Can one electron bind four equal nuclei as an irregular planar cluster? Bounding the critical charge with a few certificates

An electron moves around these fixed nuclei, whose positions in bohr are R times these (x, y, z):
  1: charge 1 at (−0.1, 0.5, 0)
  2: charge 1 at (−1, −0.1, 0)
  3: charge 1 at (0.2, −0.6, 0)
  4: charge 1 at (0.9, 0.1, 0)
E(R) is the ground-state energy. In atomic units, without the constant repulsion between the nuclei, H = −∇²/2 + V, where V is the sum over the nuclei of −(charge)/(distance from the nucleus). Write Δ for ∇².

The nuclei repel with an energy C/R, where C, the sum of their inverse distances at R = 1, is just over 5.032. If every nucleus has charge Z ≤ 2 instead, and all distances are divided by Z, the total energy is Z²(E(R) + ZC/R). An atom and bare nuclei far apart have −Z²/2. So the shape is bound only if
  ZC < −R(E(R) + 1/2).
Variational calculations with many Gaussians find the right side largest near R = 2.4, where E ≈ −1.8029 makes it 3.127 (computed). So the condition can be met up to about Z = 0.621. The task is to prove, without a basis set, that the right side is at most K = 3.2 for every R up to 10.

A few values of R are enough. With lengths in units of R, R²H is the kinetic energy plus R times a fixed potential, so R²E(R) is a minimum of linear functions of R. It is therefore concave, and lies above its chords. It is 0 at R = 0. The claim is that it lies above the parabola −R²/2 − KR. If a proved bound E ≥ e puts it above by a margin
  m = R²(1/2 + e) + KR,
call √(2m) that point's radius. The chord between two points R₁ < R₂ stays above the parabola if R₂ − R₁ is at most the sum of their radii, since the tangent from each point touches the parabola one radius away. So it is enough to cover the range from 0 to 10 with intervals of these radii, the last of them centred at 10 or beyond.

The local energy of φ = exp(−S) is
  W = Hφ/φ = V + ΔS/2 − |∇S|²/2.
For any state ψ, integration by parts gives ⟨ψ|H − W|ψ⟩ = ∫|∇ψ − ψ∇φ/φ|²/2 ≥ 0, so E ≥ inf W (Barta's inequality). Here S must be finite inside the region. It may have cusps, but no kink across a surface, which would add a delta function to W. “Proved” means that W ≥ the bound was verified for all configurations by interval arithmetic on boxes, with 1/r as a coordinate far away, and with each pole bounded through its coefficient. Proved bounds on E, and their radii, are rounded down.

Terms that are alike share a coefficient, and are written as sums:
  Σ is over all the nuclei
  Σ_A is over nucleus 1
  Σ_B is over nucleus 2
  Σ_C is over nucleus 3
  Σ_D is over nucleus 4
  Σ_K is over the pair (3, 4), 0.99R apart
  Σ_M is over the pair (1, 4), 1.1R apart
  Σ_N is over the pair (1, 3), 1.1R apart
  Σ_O is over the pair (2, 3), 1.3R apart
Inside a sum, a is the electron's distance from the first nucleus and b from the second. So |∇a| = 1 and Δa = 2/a, and c = ∇a·∇b is the cosine of the angle between the directions to the two nuclei. Also r² = x² + y² + z².

Each new term in S comes from a scan of simple ones, with constants sized from the charges and the variational calculation at that R. Every candidate in turn is added, with all the coefficients roughly optimized, and one is picked by how much of the gap to the computed E it closes, with a penalty for its length. The other candidates shown are sampled afterwards, favouring those that gain, but leaving out any that beat it or nearly tie.

Round 1. Try R = 0.7. There E ≈ −4.00 (computed), which would allow a radius of 1.0. With only the terms Σ_A(a), Σ_B(a), Σ_C(a) and Σ_D(a), S loses too much of the margin. Try about 80 candidates for another term, including these:
  term | best bound | radius
  ln(Σ_A(exp(−0.5a)) + Σ_B(exp(−0.5a)) + Σ_C(exp(−0.5a)) + 0.7 Σ_D(exp(−0.5a))) | −4.19 | 0.93
  ln(Σ(exp(−1.2a))) | −4.13 | 0.96
  ln(Σ(1/(1 + a))) | −4.56 | 0.71
Keep ln(Σ(exp(−1.2a))).
With S = 0.2 Σ_A(a) + 0.04 Σ_B(a) + 0.2 Σ_C(a) + 0.09 Σ_D(a) − 1.6 ln(Σ(exp(−1.2a))), E ≥ −4.17 is proved.
So m = 0.7²(1/2 − 4.17) + 3.2×0.7 ≈ 0.4417, and the radius is at least 0.93, which reaches from 0 to 1.63. The intervals now reach R = 1.63.

Round 2. Step beyond the intervals by about the last radius, and try R = 2.4. There E ≈ −1.803 (computed), which would allow a radius of 0.59. The terms so far give at best −1.900 (computed), which loses too much of the margin. Try about 280 candidates for another term, including these:
  term | best bound | radius
  ln(Σ_A(exp(−0.8a)) + 0.5 Σ_B(exp(−0.8a)) + Σ_C(exp(−0.8a)) + Σ_D(exp(−0.8a))) | −1.868 | none
  y²/√(0.5 + r²) | −1.899 | none
  Σ_M(1/(a² + b²)) | −1.898 | none
  ln(Σ_A(exp(−2a)) + Σ_B(exp(−2a)) + Σ_C(exp(−2a)) + 1.5 Σ_D(exp(−2a))) | −1.875 | none
Keep ln(Σ_A(exp(−0.8a)) + 0.5 Σ_B(exp(−0.8a)) + Σ_C(exp(−0.8a)) + Σ_D(exp(−0.8a))). That is still too low, so try about 270 candidates for another term, including these:
  term | best bound | radius
  ln(Σ_A(exp(−0.8a)) + Σ_B(exp(−0.8a)) + 0.5 Σ_C(exp(−0.8a)) + Σ_D(exp(−0.8a))) | −1.866 | none
  Σ_N(1/(5 + ab)) | −1.862 | none
  √(5 + r²) | −1.846 | none
Keep √(5 + r²). That is still too low, so try about 290 candidates for another term, including these:
  term | best bound | radius
  Σ_D(ln(1 + a)) | −1.846 | none
  ln(Σ_A(exp(−0.8a)) + 2 Σ_B(exp(−0.8a)) + Σ_C(exp(−0.8a)) + Σ_D(exp(−0.8a))) | −1.835 | none
  Σ_D(ln(5 + a)) | −1.846 | none
  ln(Σ_A(exp(−0.8a)) + Σ_B(exp(−0.8a)) + Σ_C(exp(−0.8a)) + 0.5 Σ_D(exp(−0.8a))) | −1.822 | 0.36
Keep ln(Σ_A(exp(−0.8a)) + Σ_B(exp(−0.8a)) + Σ_C(exp(−0.8a)) + 0.5 Σ_D(exp(−0.8a))). That is still too low, so try about 270 candidates for another term, including these:
  term | best bound | radius
  x²/√(0.5 + r²) | −1.8186 | 0.41
  x²/(5 + r²) | −1.8191 | 0.40
  ln(Σ_A(exp(−1.2a)) + Σ_B(exp(−1.2a)) + 0.5 Σ_C(exp(−1.2a)) + Σ_D(exp(−1.2a))) | −1.8210 | 0.38
  x²/√(5 + r²) | −1.8196 | 0.40
Keep x²/√(0.5 + r²).
With S = −0.205 Σ_A(a) − 0.107 Σ_B(a) − 0.19 Σ_C(a) − 0.09 Σ_D(a) + 0.173 ln(Σ(exp(−1.2a))) − 1.6 ln(Σ_A(exp(−0.8a)) + 0.5 Σ_B(exp(−0.8a)) + Σ_C(exp(−0.8a)) + Σ_D(exp(−0.8a))) + 0.7√(5 + r²) − 0.66 ln(Σ_A(exp(−0.8a)) + Σ_B(exp(−0.8a)) + Σ_C(exp(−0.8a)) + 0.5 Σ_D(exp(−0.8a))) − 0.01x²/√(0.5 + r²), E ≥ −1.82 is proved.
So m = 2.4²(1/2 − 1.82) + 3.2×2.4 ≈ 0.0768, and the radius is at least 0.39, which reaches from 2.01 to 2.79. That leaves a hole between 1.63 and 2.01.

Round 3. Try R = 1.8, inside the hole. There E ≈ −2.212 (computed), which would allow a radius of 0.65. The terms so far give at best −2.259 (computed), which loses too much of the margin. Try about 260 candidates for another term, including these:
  term | best bound | radius
  Σ_N(ab/(1 + a + b)) | −2.229 | 0.56
  Σ_D(a²/(1 + a)) | −2.257 | 0.37
  ln(3 + r²) | −2.233 | 0.54
  Σ_O(1/(a + b)) | −2.259 | 0.35
Keep Σ_N(ab/(1 + a + b)).
With S = −0.154 Σ_A(a) − 0.14 Σ_B(a) − 0.168 Σ_C(a) − 0.12 Σ_D(a) + 0.15 ln(Σ(exp(−1.2a))) − 1.7 ln(Σ_A(exp(−0.8a)) + 0.5 Σ_B(exp(−0.8a)) + Σ_C(exp(−0.8a)) + Σ_D(exp(−0.8a))) + 0.68√(5 + r²) − ln(Σ_A(exp(−0.8a)) + Σ_B(exp(−0.8a)) + Σ_C(exp(−0.8a)) + 0.5 Σ_D(exp(−0.8a))) − 0.01x²/√(0.5 + r²) − 0.2 Σ_N(ab/(1 + a + b)), E ≥ −2.232 is proved.
So m = 1.8²(1/2 − 2.232) + 3.2×1.8 ≈ 0.148, and the radius is at least 0.54, which reaches from 1.26 to 2.34. The intervals now reach R = 2.79.

Round 4. Step beyond the intervals by about the last radius, and try R = 3.3. There E ≈ −1.432 (computed), which would allow a radius of 0.91. The terms so far give at best −1.4550 (computed), which loses too much of the margin. Try about 260 candidates for another term, including these:
  term | best bound | radius
  Σ_K(ab/(a + b)) | −1.4505 | 0.65
  Σ_A(1/(5 + a²)) | −1.4548 | 0.57
  Σ_A(1/(2 + a²)) | −1.4547 | 0.57
  xy/(5 + r²) | −1.4499 | 0.66
Keep xy/(5 + r²).
With S = −0.31 Σ_A(a) − 0.036 Σ_B(a) − 0.287 Σ_C(a) + 0.004 Σ_D(a) + 0.22 ln(Σ(exp(−1.2a))) − 1.3 ln(Σ_A(exp(−0.8a)) + 0.5 Σ_B(exp(−0.8a)) + Σ_C(exp(−0.8a)) + Σ_D(exp(−0.8a))) + 0.65√(5 + r²) − 0.6 ln(Σ_A(exp(−0.8a)) + Σ_B(exp(−0.8a)) + Σ_C(exp(−0.8a)) + 0.5 Σ_D(exp(−0.8a))) − 0.002x²/√(0.5 + r²) + 0.3 Σ_N(ab/(1 + a + b)) + 0.05xy/(5 + r²), E ≥ −1.452 is proved.
So m = 3.3²(1/2 − 1.452) + 3.2×3.3 ≈ 0.193, and the radius is at least 0.62, which reaches from 2.68 to 3.92. The intervals now reach R = 3.92.

Round 5. Step beyond the intervals by about the last radius, and try R = 4.5. There E ≈ −1.152 (computed), which would allow a radius of 1.5.
With S = −0.37 Σ_A(a) + 0.05 Σ_B(a) − 0.34 Σ_C(a) + 0.09 Σ_D(a) + 0.2 ln(Σ(exp(−1.2a))) − 1.1 ln(Σ_A(exp(−0.8a)) + 0.5 Σ_B(exp(−0.8a)) + Σ_C(exp(−0.8a)) + Σ_D(exp(−0.8a))) + 0.5√(5 + r²) − 0.5 ln(Σ_A(exp(−0.8a)) + Σ_B(exp(−0.8a)) + Σ_C(exp(−0.8a)) + 0.5 Σ_D(exp(−0.8a))) + 0.02x²/√(0.5 + r²) + 0.5 Σ_N(ab/(1 + a + b)) + 0.06xy/(5 + r²), E ≥ −1.183 is proved.
So m = 4.5²(1/2 − 1.183) + 3.2×4.5 ≈ 0.569, and the radius is at least 1.06, which reaches from 3.44 to 5.56. The intervals now reach R = 5.56.

Round 6. Step beyond the intervals by about the last radius, and try R = 6.5. There E ≈ −0.926 (computed), which would allow a radius of 2.4.
With S = −0.32 Σ_A(a) + 0.085 Σ_B(a) − 0.3 Σ_C(a) + 0.11 Σ_D(a) + 0.23 ln(Σ(exp(−1.2a))) − 0.7 ln(Σ_A(exp(−0.8a)) + 0.5 Σ_B(exp(−0.8a)) + Σ_C(exp(−0.8a)) + Σ_D(exp(−0.8a))) + 0.3√(5 + r²) − 0.8 ln(Σ_A(exp(−0.8a)) + Σ_B(exp(−0.8a)) + Σ_C(exp(−0.8a)) + 0.5 Σ_D(exp(−0.8a))) + 0.02x²/√(0.5 + r²) + 0.5 Σ_N(ab/(1 + a + b)), E ≥ −0.954 is proved.
So m = 6.5²(1/2 − 0.954) + 3.2×6.5 ≈ 1.619, and the radius is at least 1.79, which reaches from 4.71 to 8.29. The intervals now reach R = 8.29.

Round 7. The end of the range needs a certificate of its own, so try R = 10. There E ≈ −0.774 (computed), which would allow a radius of 3.0.
With S = −0.14 Σ_A(a) + 0.06 Σ_B(a) − 0.13 Σ_C(a) + 0.07 Σ_D(a) + 0.415 ln(Σ(exp(−1.2a))) − ln(Σ_A(exp(−0.8a)) + 0.5 Σ_B(exp(−0.8a)) + Σ_C(exp(−0.8a)) + Σ_D(exp(−0.8a))) + 0.09√(5 + r²) − 0.8 ln(Σ_A(exp(−0.8a)) + Σ_B(exp(−0.8a)) + Σ_C(exp(−0.8a)) + 0.5 Σ_D(exp(−0.8a))) + 0.01x²/√(0.5 + r²) + 0.23 Σ_N(ab/(1 + a + b)), E ≥ −0.786 is proved.
So m = 10²(1/2 − 0.786) + 3.2×10 ≈ 3.40, and the radius is at least 2.6, which reaches from 7.4 to 12.6. The intervals now reach R = 12.6.

These 7 certificates prove E(R) ≥ −1/2 − 3.2/R for all R ≤ 10. So at none of those sizes can one electron bind this shape if 0.636 ≤ Z ≤ 2, where the lower end is just over K/C. In particular, H₄³⁺ is not bound in this shape at any of these sizes.